SU(4) electrons at fillings 1/5, 4/5 and 11/10 of a Landau level that is 90% n = 1 and 10% n = 0, with Yukawa repulsion

Electrons with four degenerate flavours on the infinite plane are confined to a Landau level that is 90% n = 1 and 10% n = 0, with ν particles per flux quantum. Lengths are in magnetic lengths ℓ, and energies in e²/ℓ. The pair potential is v(r) = exp(−0.15r)/r, with transform v̂(k) = 2π/√(k² + 0.0225). The level's form factor is F = 1 − (9/20)x, with x = k². We bound ε, the least interaction energy per particle less the uniform mean field, over all flavour states, in this projected model.

Bounds are rounded outwards: lower ones and their terms down, and upper ones (the trial states' energies) up. Gaps and percentages come from the printed numbers.

The guiding centres Rⱼ have a structure factor s = ⟨|Σⱼ exp(ik·Rⱼ)|²⟩/N ≥ 0, averaged over angles and without the mean density's peak. Write x = k² and [f] = ∫s f exp(−x/2) dx. A particle has on average aₘ = 2ν − 2(−1)ᵐ + [Lₘ] ≥ 0 partners of relative angular momentum m, with Laguerre's Lₘ(x). Swapping a pair's flavours gives −(−1)ᵐ, so the SU(4) generators' structure factor, also nonnegative, has moments [Lₘ]′ = 15/2 − (5/4)aₘ for even m and −15/2 + (3/4)aₘ for odd m. With U = (1 − (9/20)x)² v̂/(4π), ε = ε₀ + [U]/2, where ε₀ = −½∫U exp(−x/2) dx = −0.37891, rounded down. Since s ≥ 0, any W ≤ U has [W] ≤ [U], and any Y ≥ 0 has [Y] ≥ 0. A certificate is a W whose moment the constraints bound from below. Interval arithmetic proves each inequality for all x > 0.

ν = 1/5.
W = 0.172L₀ + 0.064L₁ + 0.1L₂ + 0.019L₃ = 0.355 − 0.321x + 0.157x²/2 − 0.019x³/6 ≤ U

x | 0.5 | 1 | 1.8 | 4 | 7.6 | 10 | 15
U | 0.4155 | 0.1496 | 0.0134 | 0.1596 | 1.061 | 1.935 | 4.265
W | 0.2137 | 0.1093 | 0.0131 | 0.1243 | 1.059 | 1.828 | 2.515

So [W] = 0.378 − 0.71ν + 0.172a₀ + 0.064a₁ + 0.1a₂ + 0.019a₃, and ε ≥ −0.37891 + 0.11800 = −0.26091.

ν = 4/5.
W = 0.055675L₀ + 0.0592L₂ + 0.0031L₃ = 0.117975 − 0.1277x + 0.0685x²/2 − 0.0031x³/6 ≤ U
Y = 0.0001L₀ ≥ 0

x | 0.5 | 1 | 2.5 | 4 | 7 | 10 | 15 | 20.1
U | 0.4155 | 0.1496 | 0.0049 | 0.1596 | 0.8722 | 1.935 | 4.265 | 7.214
W | 0.0626 | 0.0240 | 0.0047 | 0.1221 | 0.7251 | 1.749 | 4.165 | 7.193
Y | 0.0001 | 0.0001 | 0.0001 | 0.0001 | 0.0001 | 0.0001 | 0.0001 | 0.0001

So [W] − [Y]′ = 0.2228 − 0.23595ν + 0.0558a₀ + 0.0592a₂ + 0.0031a₃, and ε ≥ −0.37891 + 0.01702 = −0.36189.

ν = 11/10. No short certificate was found that gains much.

Upper bounds come from Hartree–Fock states with full flavours and one partly filled. Uniform occupation f of a flavour gives its particles fε₀. Each crystal starts as named and is iterated towards self-consistency, which changes its pattern where marked.

State | ν = 1/5 | ν = 4/5 | ν = 11/10
uniform occupation | −0.0757 | −0.3031 | −0.3479
stripes | −0.1957 (period 5.2) | −0.3331 (period 5.2) | −0.3569 (period 6.6)
triangular Wigner crystal | −0.2293 | −0.3415 (of holes) | −0.3596
triangular crystal of 2-particle bubbles | −0.1655 | −0.3255 (of holes) | −0.3587 (relaxed to a honeycomb)

Optimized lower bounds follow, first from the pair constraints up to a given m, and last with one group of them left out.

Constraints | ν = 1/5 | ν = 4/5 | ν = 11/10 | Time
s ≥ 0 alone | −0.3790 | −0.3790 | −0.3790 | –
m ≤ 1 | −0.3790 | −0.3790 | −0.3790 | 0.04 s
m ≤ 3 | −0.2607 | −0.3615 | −0.3790 | 0.06 s
m ≤ 5 | −0.2492 | −0.3594 | −0.3790 | 0.07 s
m ≤ 7 | −0.2475 | −0.3593 | −0.3790 | 0.1 s
m ≤ 11 | −0.2475 | −0.3592 | −0.3790 | 0.2 s
m ≤ 15 | −0.2474 | −0.3592 | −0.3790 | 0.2 s
m ≤ 19 | −0.2472 | −0.3592 | −0.3790 | 0.2 s
m ≤ 18 without aₘ ≥ 0 | −0.3790 | −0.3790 | −0.3790 | –
m ≤ 19 without the flavour channel | −0.2472 | −0.3592 | −0.3790 | –

With gaps relative to the best trial energy:
At ν = 1/5, −0.2472 ≤ ε ≤ −0.2293 (7.8%); at maximal polarization, the pair constraints of the one partly filled flavour give ε ≥ −0.2471.
At ν = 4/5, −0.3592 ≤ ε ≤ −0.3415 (5.2%); at maximal polarization, the pair constraints of the one partly filled flavour give ε ≥ −0.3460.
At ν = 11/10, −0.3790 ≤ ε ≤ −0.3596 (5.4%); at maximal polarization, the pair constraints of the one partly filled flavour give ε ≥ −0.3601.

The first amplitudes at the relaxations' optima are uncertified, and 0 means under 0.0005. They're left out for ν = 11/10.

m | 0 | 1 | 2 | 3 | 4 | 5 | 6 | 7
pseudopotential Vₘ | 0.496 | 0.320 | 0.316 | 0.198 | 0.152 | 0.124 | 0.105 | 0.0913
ν = 1/5: aₘ with pair constraints | 0 | 0 | 0 | 0 | 0 | 0 | 0 | 0
in the best trial state | 0 | 0.01 | 0 | 0.17 | 0 | 0.71 | 0 | 1.38
ν = 4/5: aₘ with pair constraints | 0 | 2.93 | 0 | 1.16 | 4.46 | 0 | 0 | 5.13
in the best trial state | 0 | 3.00 | 0 | 3.04 | 0 | 3.18 | 0 | 3.35